BH₂⁶⁺ as a scalene triangle: a lower bound from the local energy of a combination of Slater functions

An electron moves around these fixed nuclei, with positions (x, y, z) in bohr:
  1: charge 5 at (0, 0, 0)
  2: charge 1 at (0.2, −0.2, 0)
  3: charge 1 at (0.34, 0.02, 0)
E is the ground-state energy. In atomic units, without the constant repulsion between the nuclei, H = −∇²/2 + V, where V is the sum over the nuclei of −(charge)/(distance from the nucleus). Write Δ for ∇².
A variational calculation with many Gaussians gives E ≈ −18.573 (computed). The task is to prove a lower bound without a basis set.

Terms that are alike share a coefficient, and are written as sums:
  Σ is over all the nuclei
  Σ_A is over nucleus 1
  Σ_B is over nucleus 2
  Σ_C is over nucleus 3
  Σ_K is over the pair (2, 3), 0.26 apart
  Σ_L is over the pair (1, 2), 0.28 apart
  Σ_M is over the pair (1, 3), 0.34 apart
Inside a sum, a is the electron's distance from the first nucleus and b from the second. So |∇a| = 1 and Δa = 2/a, and c = ∇a·∇b is the cosine of the angle between the directions to the two nuclei. Also r² = x² + y² + z².

For a positive function P, which may have cusps but no kink across a surface, the local energy of φ = P is
  W = Hφ/φ = V − ΔP/(2P).
For any state ψ, integration by parts gives ⟨ψ|H − W|ψ⟩ = ∫|∇ψ − ψ∇φ/φ|²/2 ≥ 0, so E ≥ inf W (Barta's inequality). If P is a linear combination of fixed functions, W ≥ a given bound is one linear constraint on the coefficients for each point, so the best bound comes from linear programs, and needs no integrals. Only a few constraints are active. Adding a multiple of f to P changes W at the rate ((V − W)f − Δf/2)/P. The sum of these rates, weighted by the active constraints' Lagrange multipliers, is the rate at which the best bound starts to change, so it gives the coefficient's sign. The exception is an f that outgrows P far away, as a negative coefficient would then make P negative. Limits are for ε → 0⁺. Where W diverges, the constraint is that its leading coefficient is not negative, and the rates are those of that coefficient. The rates use the printed coefficients. Multipliers and optimized values are only computed. The multipliers add up to 1, apart from those where W diverges, and negligible ones are left out. “Proved” means that P > 0 and W ≥ the bound were verified for all configurations by interval arithmetic on boxes, with 1/r as a coordinate far away, and with each pole bounded through its coefficient. Proved bounds are rounded down, and the gaps and their percentages come from the bounds and E as printed.

Far away, W tends to −k²/2 if P falls off as exp(−kr), so the bound can only approach E if k ≤ √(−2E) ≈ 6.09. Start with equal orbitals on all the nuclei, P = Σ(exp(−5.7a)). At a nucleus, W has a pole with coefficient 5.7/P minus the charge. For one nucleus of each kind:
  nucleus 1: P ≈ 1.343, coefficient −0.756
  nucleus 2: P ≈ 1.426, coefficient 2.997
  nucleus 3: P ≈ 1.370, coefficient 3.161
A negative pole leaves W unbounded below, so this gives no bound.

Each new term comes from a scan of simple ones, with exponents and constants sized from the variational calculation. Every candidate in turn is added, with all the coefficients roughly optimized, and is set aside if that fails or makes them very large. One of the rest is picked by how close its bound comes to the computed E, with a penalty for a long formula. The other candidates shown are sampled afterwards, favouring those that gain, but leaving out any that beat it or nearly tie. Pairs of the candidates shown are tried too, though some may be skipped. A pair is kept only if it looks clearly better than those tried that include the term picked and have no tiny coefficient. The search also tries dropping a term that it added earlier. These tries are reported only when they are adopted.

Round 1. About 120 candidates are tried for a term βf, including these:
  f = Σ_C(a² exp(−10a)), Δf = Σ_C((6 − 60a + 100a²) exp(−10a)).
  f = Σ_K(exp(−4.56a − 1.14b)), Δf = Σ_K((−9.12/a − 2.28/b + 1.2996(17 + 8c)) exp(−4.56a − 1.14b)).
  f = Σ_L(exp(−5.7a)/(1 + b)), Δf = Σ_L((−11.4/(a(1 + b)) + 32.49/(1 + b) − 2/(b(1 + b)²) + 11.4c/(1 + b)² + 2/(1 + b)³) exp(−5.7a)).
  f = Σ_M((a + b) exp(−2.85a − 2.85b)), Δf = Σ_M((2/a − 5.7(a + b)/a + 2/b − 5.7(a + b)/b − 11.4(1 + c) + 16.245(1 + c)(a + b)) exp(−2.85a − 2.85b)). It outgrows P far away, so β ≥ 0.
  f = Σ_M(a² exp(−5.7b)), Δf = Σ_M((6 − 11.4a²/b + 32.49a² − 22.8ac) exp(−5.7b)). It outgrows P far away, so β ≥ 0.
  f = Σ_B(a² exp(−10a)), Δf = Σ_B((6 − 60a + 100a²) exp(−10a)).
  f = Σ_L(b² exp(−5.7a)), Δf = Σ_L((6 − 11.4b²/a + 32.49b² − 22.8bc) exp(−5.7a)). It outgrows P far away, so β ≥ 0.
With all the coefficients optimized again:
  f | best β | bound
  Σ_C(a² exp(−10a)) | no bound
  Σ_K(exp(−4.56a − 1.14b)) | −1.1 | −29.2
  Σ_L(exp(−5.7a)/(1 + b)) | 8.5 | −21.7
  Σ_M((a + b) exp(−2.85a − 2.85b)) | no bound
  Σ_M(a² exp(−5.7b)) | no bound
  Σ_B(a² exp(−10a)) | −43 | −60.1
  Σ_L(b² exp(−5.7a)) | 18 | −70.9
Keep Σ_L(exp(−5.7a)/(1 + b)), so that P = Σ(exp(−5.7a)) + β Σ_L(exp(−5.7a)/(1 + b)).
With β = 8, E ≥ −21.8 is proved, which leaves a gap of 3.2 to the computed E.
At the optimum, the active constraint is:
  (1) (0.18, 0.11, 0), 0.18 from nucleus 3: multiplier 1

Round 2. About 120 candidates are tried for a term γf, including these:
  f = Σ_M(exp(−4.56a − 1.14b)), Δf = Σ_M((−9.12/a − 2.28/b + 1.2996(17 + 8c)) exp(−4.56a − 1.14b)).
  f = Σ_A(exp(−5.7a)/(1 + a)), Δf = Σ_A((−11.4/(a(1 + a)) + 32.49/(1 + a) − 2/(a(1 + a)²) + 11.4/(1 + a)² + 2/(1 + a)³) exp(−5.7a)).
  f = Σ_K((a² − b²) exp(−10a)), Δf = Σ_K((−60a + 20b²/a + 100a² − 100b² + 40bc) exp(−10a)).
  f = Σ_A(exp(−5.7a)/(0.2 + a)), Δf = Σ_A((−11.4/(a(0.2 + a)) + 32.49/(0.2 + a) − 2/(a(0.2 + a)²) + 11.4/(0.2 + a)² + 2/(0.2 + a)³) exp(−5.7a)).
  f = Σ_B(a² exp(−5.7a)), Δf = Σ_B((6 − 34.2a + 32.49a²) exp(−5.7a)). It outgrows P far away, so γ ≥ 0.
  f = Σ_L((a + b) exp(−2.85a − 2.85b)), Δf = Σ_L((2/a − 5.7(a + b)/a + 2/b − 5.7(a + b)/b − 11.4(1 + c) + 16.245(1 + c)(a + b)) exp(−2.85a − 2.85b)). It outgrows P far away, so γ ≥ 0.
  f = Σ_M((a − b) exp(−5.7a)), Δf = Σ_M((2/a − 11.4(a − b)/a − 2/b + 11.4(c − 1) + 32.49(a − b)) exp(−5.7a)).
With all the coefficients optimized again:
  f | rate at (1) | best γ | bound
  Σ_M(exp(−4.56a − 1.14b)) | 1.0 | 7.7 | −19.9
  Σ_A(exp(−5.7a)/(1 + a)) | −0.13 | −4.5 | −21.4
  Σ_K((a² − b²) exp(−10a)) | 0.041 | 4.6 | −21.6
  Σ_A(exp(−5.7a)/(0.2 + a)) | −2.2 | −0.15 | −21.4
  Σ_B(a² exp(−5.7a)) | −0.018 | no gain (meaning under about 1% of what is left to gain)
  Σ_L((a + b) exp(−2.85a − 2.85b)) | 0.039 | no gain
  Σ_M((a − b) exp(−5.7a)) | 1.0 | 2.0 | −20.7
Keep Σ_M(exp(−4.56a − 1.14b)), so that P = Σ(exp(−5.7a)) + β Σ_L(exp(−5.7a)/(1 + b)) + γ Σ_M(exp(−4.56a − 1.14b)).
With γ = 8 and β = 14, E ≥ −19.88 is proved, which leaves a gap of 1.3.
At the optimum, the active constraints are:
  (1) (−0.19, 0.06, 0), 0.20 from nucleus 1: multiplier 0.84
  (2) (0.25, −0.16, 0.24), 0.25 from nucleus 2: multiplier 0.16

Round 3. About 120 candidates are tried for a term δf, including these:
  f = Σ_L(exp(−5a − 5b)), Δf = Σ_L((−10/a − 10/b + 50 + 50c) exp(−5a − 5b)).
  f = Σ_L((a − b)² exp(−2.85a − 2.85b)), Δf = Σ_L((4(a − b)/a − 5.7(a − b)²/a − 4(a − b)/b − 5.7(a − b)²/b + 4(1 − c) + 16.245(1 + c)(a − b)²) exp(−2.85a − 2.85b)).
  f = Σ_M(b exp(−5.7a)), Δf = Σ_M((2/b − 11.4b/a + 32.49b − 11.4c) exp(−5.7a)). It outgrows P far away, so δ ≥ 0.
  f = Σ_K(a² exp(−5.7b)), Δf = Σ_K((6 − 11.4a²/b + 32.49a² − 22.8ac) exp(−5.7b)). It outgrows P far away, so δ ≥ 0.
  f = y² exp(−10√(0.05 + r²)), Δf = (2 + 100r²y²/(0.05 + r²) + 10r²y²/((0.05 + r²)√(0.05 + r²)) − 70y²/√(0.05 + r²)) exp(−10√(0.05 + r²)).
With all the coefficients optimized again:
  f | rates at (1), (2) | weighted sum | best δ | bound
  Σ_L(exp(−5a − 5b)) | −0.15, −0.14 | −0.15 | −1.4 | −19.59
  Σ_L((a − b)² exp(−2.85a − 2.85b)) | 0.032, −0.012 | 0.025 | 1.4 | −19.84
  Σ_M(b exp(−5.7a)) | 0.33, −0.029 | 0.27 | 1.9 | −19.54
  Σ_K(a² exp(−5.7b)) | −0.015, −0.075 | −0.025 | no gain
  y² exp(−10√(0.05 + r²)) | −0.0068, −0.00067 | −0.0058 | −2.5 | −19.86
Keep Σ_M(b exp(−5.7a)), so that P = Σ(exp(−5.7a)) + β Σ_L(exp(−5.7a)/(1 + b)) + γ Σ_M(exp(−4.56a − 1.14b)) + δ Σ_M(b exp(−5.7a)).
With δ = 2, γ = 8 and β = 7.2, E ≥ −19.55 is proved, which leaves a gap of 0.98.
At the optimum, the active constraints are:
  (1) (0.16, −0.14, 0.2), 0.21 from nucleus 2: multiplier 0.8
  (2) (−0.09, 0.04, 0), 0.098 from nucleus 1: multiplier 0.2

Round 4. So far k = 5.7. Try other values in P = Σ(exp(−ka)) + β Σ_L(exp(−ka)/(1 + b)) + γ Σ_M(exp(−0.8ka − 0.2kb)) + δ Σ_M(b exp(−ka)), optimizing the coefficients for each:
  k = 4.3: −42.60
  k = 4.8: −27.61
  k = 5.3: −20.25
  k = 5.7: −19.54
  k = 6: −20.05
So k stays at 5.7.

Round 5. About 120 candidates are tried for a term ηf, including these:
  f = y exp(−10√(0.2 + r²)), Δf = (100r²y/(0.2 + r²) + 10r²y/((0.2 + r²)√(0.2 + r²)) − 50y/√(0.2 + r²)) exp(−10√(0.2 + r²)).
  f = Σ_C(a² exp(−10a)).
  f = Σ_K(exp(−4.56a − 1.14b)).
  f = Σ_K((a − b) exp(−5.7a)), Δf = Σ_K((2/a − 11.4(a − b)/a − 2/b + 11.4(c − 1) + 32.49(a − b)) exp(−5.7a)).
  f = Σ_L((a − b)² exp(−2.85a − 2.85b)).
  f = Σ_L(b² exp(−5.7a)). It outgrows P far away, so η ≥ 0.
  f = Σ_C(a² exp(−5.7a)), Δf = Σ_C((6 − 34.2a + 32.49a²) exp(−5.7a)). It outgrows P far away, so η ≥ 0.
With all the coefficients optimized again:
  f | rates at (1), (2) | weighted sum | best η | bound
  y exp(−10√(0.2 + r²)) | −0.0047, 0.00087 | −0.0036 | −52 | −19.45
  Σ_C(a² exp(−10a)) | 0.012, −0.011 | 0.0074 | 25 | −19.48
  Σ_K(exp(−4.56a − 1.14b)) | 0.44, −0.55 | 0.24 | 4.5 | −19.29
  Σ_K((a − b) exp(−5.7a)) | 0.041, 0.045 | 0.042 | no gain
  Σ_L((a − b)² exp(−2.85a − 2.85b)) | −0.066, 0.10 | −0.033 | −2.3 | −19.50
  Σ_L(b² exp(−5.7a)) | −0.12, 0.15 | −0.066 | no gain
  Σ_C(a² exp(−5.7a)) | 0.011, −0.062 | −0.0036 | no gain
Keep Σ_K(exp(−4.56a − 1.14b)), so that P = Σ(exp(−5.7a)) + β Σ_L(exp(−5.7a)/(1 + b)) + γ Σ_M(exp(−4.56a − 1.14b)) + δ Σ_M(b exp(−5.7a)) + η Σ_K(exp(−4.56a − 1.14b)).
With η = 4.5, δ = 12, γ = 30 and β = 27, E ≥ −19.3 is proved, which leaves a gap of 0.73.
At the optimum, the active constraints are:
  (1) (0.07, −0.17, 0.19), 0.23 from nucleus 2: multiplier 0.8
  (2) (−0.06, 0.07, 0), 0.092 from nucleus 1: multiplier 0.14
  (3) (0.31, 0.07, 0.09), 0.11 from nucleus 3: multiplier 0.06

Round 6. About 120 candidates are tried for a term ζf, including these:
  f = Σ_L(exp(−5.7a)/(0.2 + b)), Δf = Σ_L((−11.4/(a(0.2 + b)) + 32.49/(0.2 + b) − 2/(b(0.2 + b)²) + 11.4c/(0.2 + b)² + 2/(0.2 + b)³) exp(−5.7a)).
  f = Σ_L(exp(−5.7a − 2.85b)), Δf = Σ_L((−11.4/a − 5.7/b + 8.1225(5 + 4c)) exp(−5.7a − 2.85b)).
  f = Σ_C(a exp(−5.7a)), Δf = Σ_C((2/a − 22.8 + 32.49a) exp(−5.7a)).
  f = Σ_C(a² exp(−10a)).
  f = Σ_L(exp(−7.5a − 7.5b)), Δf = Σ_L((−15/a − 15/b + 112.5(1 + c)) exp(−7.5a − 7.5b)).
  f = Σ_B(a exp(−5.7a)), Δf = Σ_B((2/a − 22.8 + 32.49a) exp(−5.7a)).
With all the coefficients optimized again:
  f | rates at (1), (2), (3) | weighted sum | best ζ | bound
  Σ_L(exp(−5.7a)/(0.2 + b)) | −0.051, −0.10, −0.32 | −0.074 | −1.7 | −19.20
  Σ_L(exp(−5.7a − 2.85b)) | 0.010, −0.052, −0.069 | −0.0034 | no gain
  Σ_C(a exp(−5.7a)) | 0.00079, −0.049, −0.028 | −0.0079 | no gain
  Σ_C(a² exp(−10a)) | 0.00037, −0.0035, −0.014 | −0.0010 | no gain
  Σ_L(exp(−7.5a − 7.5b)) | −0.040, −0.055, −0.040 | −0.042 | −3.7 | −19.13
  Σ_B(a exp(−5.7a)) | 0.036, −0.052, 0.0093 | 0.022 | 2.3 | −19.26
Keep Σ_L(exp(−7.5a − 7.5b)), so that P = Σ(exp(−5.7a)) + β Σ_L(exp(−5.7a)/(1 + b)) + γ Σ_M(exp(−4.56a − 1.14b)) + δ Σ_M(b exp(−5.7a)) + η Σ_K(exp(−4.56a − 1.14b)) + ζ Σ_L(exp(−7.5a − 7.5b)).
With ζ = −3.7, η = 4, δ = 8.7, γ = 26 and β = 27, E ≥ −19.15 is proved, which leaves a gap of 0.58.

In all, P = Σ(exp(−5.7a)) + 27 Σ_L(exp(−5.7a)/(1 + b)) + 26 Σ_M(exp(−4.56a − 1.14b)) + 8.7 Σ_M(b exp(−5.7a)) + 4 Σ_K(exp(−4.56a − 1.14b)) − 3.7 Σ_L(exp(−7.5a − 7.5b))
gives E ≥ −19.15. The gap is 3.1% of the binding energy, −E.